LiHe⁴⁺ at a bond length of 0.4: bounding the mean inverse distance from the nucleus of charge 2 from both sides by a moment bootstrap

An electron moves around two fixed nuclei on the z axis: A, of charge 3, at z = −0.2, and B, of charge 2, at z = 0.2. Its distances are a from A and b from B. E is the ground-state energy. In atomic units, without the constant Coulomb energy between A and B,
  H = −∇²/2 + V, with V = −3/a − 2/b.
Take it as known from a trial state that E ≤ −9.21906. The trial state's other means are not bounds, however. The task is to bound the mean inverse distance from the nucleus of charge 2 in the exact state, without a basis set.

Use the prolate spheroidal coordinates λ = 5(a + b)/2 and μ = 5(a − b)/2, and let p = λ² − μ², so that λ ≥ 1, −1 ≤ μ ≤ 1 and V = 5μ/p − 25λ/p. The lowest state is unique and has no nodes, so it is a function of λ and μ. With Δ = ∇²,
  |∇λ|² = 25(λ² − 1)/p, |∇μ|² = 25(1 − μ²)/p, ∇λ·∇μ = 0, Δλ = 50λ/p, Δμ = −50μ/p.
The quantity to bound is the mean of O = 5λ/p + 5μ/p. In the trial state, which comes from a large variational calculation, this mean is about 2.77 (computed).

Let ψ be the lowest state, ⟨X⟩ the mean of X with weight |ψ|², and g = ∇ ln ψ. For any function f, ⟨f(H − E)⟩ = 0, which after integrating by parts reads
  ⟨f|g|²/2 + f(V − E) − Δf/4⟩ = 0.
For any vector field Y, integrating by parts gives
  ⟨Y·g + div Y/2⟩ = 0,
where div(h∇v) = ∇h·∇v + hΔv. Here Y and ∇f must stay bounded near the charges, have no jumps, and grow at most like a power, so that no boundary term is left. The bootstrap keeps a few of these identities, forgets that they come from a wave function, and allows any probability distribution of the configuration and of g that satisfies them. The bound is the most extreme mean of any allowed distribution. An identity that this distribution already satisfies can't improve it alone. One that it violates may not either, if other distributions tie with it. To prove a bound, add the identities with multipliers, so that f and Y become sums. Completing the square in g gives
  ⟨f(V − E) − Δf/4 + div Y/2 − |Y|²/(2f)⟩ ≤ 0, provided that f ≥ 0.
As f ≥ 0, this stays true with E raised to −9.21906. Call the function in these brackets U. Then if O + U ≥ C everywhere, ⟨O⟩ ≥ C, and if O − U ≤ C everywhere, ⟨O⟩ ≤ C. “Proved” means that this was verified rigorously for all configurations by Bernstein subdivision. Proved bounds are rounded outwards. Limits are for ε → 0⁺, and a vanishing probability can still add to a mean that is large there. The distributions are rounded, so they meet even the kept identities only to within about 3% of their terms.

Each round scans a list of 26 simple identities for single additions, taking each f with its matching Y. It also looks for groups, by adding all the identities up to some degree and, if they gain, dropping the least useful in turn. It sets aside additions that gain too little, are numerically doubtful, or would bring more than 6 new identities or 14 in all. Of the rest it keeps the one with the largest estimate of ln(old gap/new gap)/(n + 1), even if another has a better bound. Here n is the number of identities added, and the gap is to the trial state's mean of O. Any other additions shown are picked afterwards, and only if their bounds are worse and don't nearly tie. The tests on the distributions also come afterwards, and play no part in the choice.

First the lower bound. Start with (1) and (2):
  (1) f = 1: ⟨|g|²⟩/2 + 5⟨μ/p⟩ − 25⟨λ/p⟩ − E = 0.
  (2) Y = ∇λ: ⟨∇λ·g⟩ + 25⟨λ/p⟩ = 0.
These alone give nothing beyond the range of O itself (computed).

Round 1. Some of the candidate identities:
  (3) Y = ∇μ: ⟨∇μ·g⟩ − 25⟨μ/p⟩ = 0.
  (4) Y = μ∇μ: ⟨μ∇μ·g⟩ + 25⟨1/p⟩/2 − 75⟨μ²/p⟩/2 = 0.
Adding identities to those kept so far would give (computed):
  (3): ⟨O⟩ ≥ 2.36
  (4): ⟨O⟩ ≥ 0.86
Keep (3). With f = 0.5 and Y = 0.3∇λ + 0.3∇μ, ⟨O⟩ ≥ 2.35 is proved.
The allowed distribution with the smallest ⟨O⟩ is about this one (computed), which no wave function has:
  probability 0.893 at λ = 3, μ = −1 (on the axis, 0.40 from A), with g = −0.6∇λ − 0.6∇μ
  probability 0.06 at λ = 1, μ = 0 (between A and B, in the midplane), with g = −0.6∇λ − 0.6∇μ
  probability 0.047 at λ = 1, μ = −0.5 (between A and B, 0.10 from A), with g = −0.6∇λ − 0.6∇μ
  probability 0.16ε at λ = 1 + ε, μ = 1 (at B), with g = −0.6∇λ − 0.6∇μ

Round 2. Some of the candidate identities, tested on this distribution with E = −9.21906:
  (5) Y = λ∇μ: ⟨λ∇μ·g⟩ − 25⟨λμ/p⟩ = 0.
    Here the left side is −1.61 + 7.16 ≈ 5.55.
  (6) f = μ: ⟨μ|g|²⟩/2 + 25⟨μ/p⟩/2 − 25⟨λμ/p⟩ + 5⟨μ²/p⟩ − E⟨μ⟩ = 0.
    Here the left side is −4.12 − 0.79 + 7.16 + 1.04 − 8.45 ≈ −5.16.
  (7) Y = μ∇λ: ⟨μ∇λ·g⟩ + 25⟨λμ/p⟩ = 0.
    Here the left side is 13.4 − 7.2 ≈ 6.2.
  (4) as above.
    Here the left side is 0.35 + 3.93 − 7.77 ≈ −3.49.
  (8) f = λ: ⟨λ|g|²⟩/2 − 25⟨λ/p⟩/2 − 25⟨λ²/p⟩ + 5⟨λμ/p⟩ − E⟨λ⟩ = 0.
    Here the left side is 12.5 − 6.7 − 30.2 − 1.4 + 25.7 ≈ −0.1.
  (9) Y = λ∇λ: ⟨λ∇λ·g⟩ + 75⟨λ²/p⟩/2 − 25⟨1/p⟩/2 = 0.
    Here the left side is −40.2 + 45.3 − 3.9 ≈ 1.2.
  (10) f = λ²: ⟨λ²|g|²⟩/2 + 25⟨1/p⟩/2 − 75⟨λ²/p⟩/2 − 25⟨λ³/p⟩ + 5⟨λ²μ/p⟩ − E⟨λ²⟩ = 0.
    Here the left side is 36.6 + 3.9 − 45.3 − 80.4 − 4.8 + 75.1 ≈ −14.9.
  (11) Y = λ²∇λ: ⟨λ²∇λ·g⟩ + 50⟨λ³/p⟩ − 25⟨λ/p⟩ = 0.
    Here the left side is −121 + 161 − 13 ≈ 27.
Adding identities to those kept so far would give (computed):
  (5): no gain (meaning under about 1% of what is left to gain)
  (4), (5), (6), (7), (8) and (9): ⟨O⟩ ≥ 2.65
  (10) and (11): no gain
Keep (4), (5), (6), (7), (8) and (9). Leaving one of them out would give, for example (computed):
  (4), (6), (7), (8) and (9) alone: ⟨O⟩ ≥ 2.57
  (4), (5), (6), (7) and (8) alone: ⟨O⟩ ≥ 2.48
With f = 0.7475 + 0.1864λ − 0.213μ and Y = (0.563 + 0.16λ − 0.2μ)∇λ + (0.11 + 0.13λ − 0.2μ)∇μ, ⟨O⟩ ≥ 2.647 is proved.
The allowed distribution with the smallest ⟨O⟩ is about this one (computed), which no wave function has:
  probability 0.52 at λ = 2.08, μ = 0.47 (0.32 from B), with g = −0.775∇λ − 0.277∇μ
  probability 0.3 at λ = 2.32, μ = −1 (on the axis, 0.26 from A), with g = −0.814∇λ − 0.439∇μ
  probability 0.18 at λ = 1.13, μ = −0.39 (0.15 from A), with g = −0.789∇λ − 0.322∇μ
  probability 0.26ε at λ = 1/ε + 1, μ = 0 (far away, in the midplane), with g = −0.858∇λ − 0.697∇μ

Round 3. Some of the candidate identities, tested on this distribution with E = −9.21906:
  (12) f = λμ: ⟨λμ|g|²⟩/2 + 5⟨λμ²/p⟩ − 25⟨λ²μ/p⟩ − E⟨λμ⟩ = 0.
    Here the left side is −2.81 + 1.22 + 4.76 − 2.46 ≈ 0.71.
  (13) Y = λμ∇λ: ⟨λμ∇λ·g⟩ + 75⟨λ²μ/p⟩/2 − 25⟨μ/p⟩/2 = 0.
    Here the left side is 6.57 − 7.15 + 0.89 ≈ 0.31.
  (14) Y = λμ∇μ: ⟨λμ∇μ·g⟩ + 25⟨λ/p⟩/2 − 75⟨λμ²/p⟩/2 = 0.
    Here the left side is −0.19 + 7.54 − 9.17 ≈ −1.82.
  (15) Y = λ²∇μ: ⟨λ²∇μ·g⟩ − 25⟨λ²μ/p⟩ = 0.
    Here the left side is −4.35 + 4.76 ≈ 0.41.
Adding identities to those kept so far would give (computed):
  (12) and (13): ⟨O⟩ ≥ 2.670
  (14): ⟨O⟩ ≥ 2.700
  (15): ⟨O⟩ ≥ 2.654
Keep (14). With f = 0.6616 + 0.268λ − 0.16μ and Y = (0.528 + 0.23λ − 0.14μ)∇λ + (0.224 + 0.09λ − 0.1μ − 0.05λμ)∇μ, ⟨O⟩ ≥ 2.697 is proved.
The allowed distribution with the smallest ⟨O⟩ is about this one (computed), which no wave function has:
  probability 0.52 at λ = 2.16, μ = −0.68 (0.30 from A), with g = −0.83∇λ − 0.415∇μ
  probability 0.38 at λ = 1.45, μ = 0.23 (0.24 from B), with g = −0.818∇λ − 0.311∇μ
  probability 0.095 at λ = 3.2, μ = 1 (on the axis, 0.44 from B), with g = −0.827∇λ − 0.19∇μ
  probability 0.005 at λ = 1.05, μ = −1 (on the axis, 0.010 from A), with g = −0.825∇λ − 0.427∇μ
  probability 0.24ε at λ = 1/ε + 1, μ = 0 (far away, in the midplane), with g = −0.858∇λ − 0.336∇μ

Round 4. Some of the candidate identities, tested on this distribution with E = −9.21906:
  (10) as above.
    Here the left side tends to +∞.
  (11) as above.
    Here the left side tends to −∞.
  (15) as above.
    Here the left side is −6.09 + 6.28 ≈ 0.19.
  (16) Y = μ²∇μ: ⟨μ²∇μ·g⟩ + 25⟨μ/p⟩ − 50⟨μ³/p⟩ = 0.
    Here the left side is −0.39 − 2.00 + 3.76 ≈ 1.37.
Adding identities to those kept so far would give (computed):
  (10) and (11): ⟨O⟩ ≥ 2.719
  (15): no gain
  (16): ⟨O⟩ ≥ 2.739
Keep (16). With f = 0.54 + 0.218λ − 0.372μ and Y = (0.407 + 0.187λ − 0.32μ)∇λ + (0.0547 + 0.105λ − 0.117μ − 0.04λμ + 0.05μ²)∇μ, ⟨O⟩ ≥ 2.737 is proved.

Now the upper bound. Start with (1) and (2).
With f = 1 and Y = 1.2∇λ, ⟨O⟩ ≤ 8.8 is proved.
The allowed distribution with the largest ⟨O⟩ is about this one (computed), which no wave function has:
  probability 1 at λ = 3, μ = 1 (on the axis, 0.40 from B), with g = −1.2∇λ
  probability 1.3ε at λ = 1 + ε, μ = 1 (at B), with g = −1.2∇λ
  probability 0.39ε at λ = 1, μ = ε − 1 (at A), with g = −1.2∇λ

Round 1. Some of the candidate identities, tested on this distribution with E = −9.21906:
  (10) as above.
    Here the left side is 162 + 12 − 74 − 106 + 8 + 83 ≈ 85.
  (11) as above.
    Here the left side is −270 + 211 − 31 ≈ −90.
  (3) as above.
    Here the left side is 0 − 14.5 ≈ −14.5.
  (4) as above.
    Here the left side is 0 + 12.1 − 36.4 ≈ −24.3.
Adding identities to those kept so far would give (computed):
  (10) and (11): no gain
  (3): ⟨O⟩ ≤ 7.6
  (4): ⟨O⟩ ≤ 3.4
Keep (4). With f = 1 and Y = 0.92∇λ − 0.35μ∇μ, ⟨O⟩ ≤ 3.4 is proved.
The allowed distribution with the largest ⟨O⟩ is about this one (computed), which no wave function has:
  probability 0.52 at λ = 1.68, μ = −0.62 (0.21 from A), with g = −0.92∇λ − 0.22∇μ
  probability 0.48 at λ = 1.69, μ = 0.62 (0.21 from B), with g = −0.92∇λ + 0.22∇μ

Round 2. Some of the candidate identities, tested on this distribution with E = −9.21906:
  (10) as above.
    Here the left side is 22.9 + 5.1 − 43.4 − 48.7 − 0.1 + 26.2 ≈ −38.0.
  (8) as above.
    Here the left side is 13.6 − 8.6 − 28.9 − 0.09 + 15.5 ≈ −8.5.
  (3) as above.
    Here the left side is −0.065 + 0.296 ≈ 0.231.
  (6) as above.
    Here the left side is −0.190 − 0.148 + 0.467 + 0.783 − 0.229 ≈ 0.683.
  (7) as above.
    Here the left side is 0.403 − 0.467 ≈ −0.064.
  (5) as above.
    Here the left side is −0.102 + 0.467 ≈ 0.365.
Adding identities to those kept so far would give (computed):
  (8) and (10): ⟨O⟩ ≤ 3.12
  (3): no gain
  (6) and (7): ⟨O⟩ ≤ 3.36
  (5): no gain
Keep (8) and (10). Leaving one of them out would give, for example (computed):
  (10) alone: no gain
  (8) alone: no gain
With f = 1.085 − 0.074λ + 0.009λ² and Y = 0.88∇λ − 0.34μ∇μ, ⟨O⟩ ≤ 3.13 is proved.
The allowed distribution with the largest ⟨O⟩ is about this one (computed), which no wave function has:
  probability 0.38 at λ = 3.24, μ = 0.54 (0.54 from B), with g = −0.936∇λ + 0.2∇μ
  probability 0.32 at λ = 1.32, μ = −0.64 (0.14 from A), with g = −0.877∇λ − 0.22∇μ
  probability 0.3 at λ = 1.55, μ = 0.61 (0.19 from B), with g = −0.887∇λ + 0.21∇μ

Round 3. Some of the candidate identities, tested on this distribution with E = −9.21906:
  (17) f = μ²: ⟨μ²|g|²⟩/2 − 25⟨1/p⟩/2 + 75⟨μ²/p⟩/2 − 25⟨λμ²/p⟩ + 5⟨μ³/p⟩ − E⟨μ²⟩ = 0.
    Here the left side is 2.65 − 5.31 + 6.16 − 6.26 − 0.12 + 3.26 ≈ 0.38.
  (18) Y = μ²∇λ: ⟨μ²∇λ·g⟩ + 25⟨λμ²/p⟩ = 0.
    Here the left side is −5.72 + 6.26 ≈ 0.54.
  (3) as above.
    Here the left side is −0.16 + 1.09 ≈ 0.93.
  (6) as above.
    Here the left side is 2.22 − 0.54 − 0.05 + 0.82 + 1.69 ≈ 4.14.
  (7) as above.
    Here the left side is −4.77 + 0.05 ≈ −4.72.
  (9) as above.
    Here the left side is −39.1 + 43.7 − 5.3 ≈ −0.7.
  (5) as above.
    Here the left side is 0.153 − 0.050 ≈ 0.103.
  (16) as above.
    Here the left side is −0.10 − 1.09 + 1.18 ≈ −0.01.
Adding identities to those kept so far would give (computed):
  (17) and (18): ⟨O⟩ ≤ 3.08
  (5): no gain
  (3), (5), (6), (7), (9) and (16): ⟨O⟩ ≤ 2.90
  (3): ⟨O⟩ ≤ 3.07
Keep (3), (5), (6), (7), (9) and (16). Leaving one of them out would give, for example (computed):
  (3), (5), (6), (7) and (9) alone: ⟨O⟩ ≤ 3.04
  (3), (6), (7), (9) and (16) alone: ⟨O⟩ ≤ 2.95
With f = 1.484 − 0.207λ + 0.44μ + 0.013λ² and Y = (1.115 − 0.09λ + 0.37μ)∇λ + (0.43 − 0.1λ − 0.3μ − 0.13μ²)∇μ, ⟨O⟩ ≤ 2.904 is proved.
The allowed distribution with the largest ⟨O⟩ is about this one (computed), which no wave function has:
  probability 0.41 at λ = 3.32, μ = −0.17 (0.63 from A), with g = −0.871∇λ − 0.17∇μ
  probability 0.31 at λ = 1.44, μ = −0.71 (0.15 from A), with g = −0.803∇λ − 0.481∇μ
  probability 0.28 at λ = 1.45, μ = 0.57 (0.18 from B), with g = −0.818∇λ − 0.049∇μ

Round 4. Some of the candidate identities, tested on this distribution with E = −9.21906:
  (15) as above.
    Here the left side is −4.41 + 4.30 ≈ −0.11.
  (11) as above.
    Here the left side is −106 + 122 − 16 ≈ 0.
  (18) as above.
    Here the left side is −3.53 + 5.53 ≈ 2.00.
  (17) as above.
    Here the left side is 1.58 − 4.90 + 5.69 − 5.53 − 0.21 + 2.39 ≈ −0.98.
Adding identities to those kept so far would give (computed):
  (15): no gain
  (11): no gain
  (17) and (18): ⟨O⟩ ≤ 2.866
Keep (17) and (18). Leaving one of them out would give, for example (computed):
  (18) alone: ⟨O⟩ ≤ 2.890
  (17) alone: ⟨O⟩ ≤ 2.896
With f = 1.588 − 0.224λ + 0.389μ + 0.013λ² + 0.05μ² and Y = (1.179 − 0.1λ + 0.33μ + 0.05μ²)∇λ + (0.41 − 0.09λ − 0.277μ − 0.1μ²)∇μ, ⟨O⟩ ≤ 2.87 is proved.

Together, 2.737 ≤ ⟨O⟩ ≤ 2.87.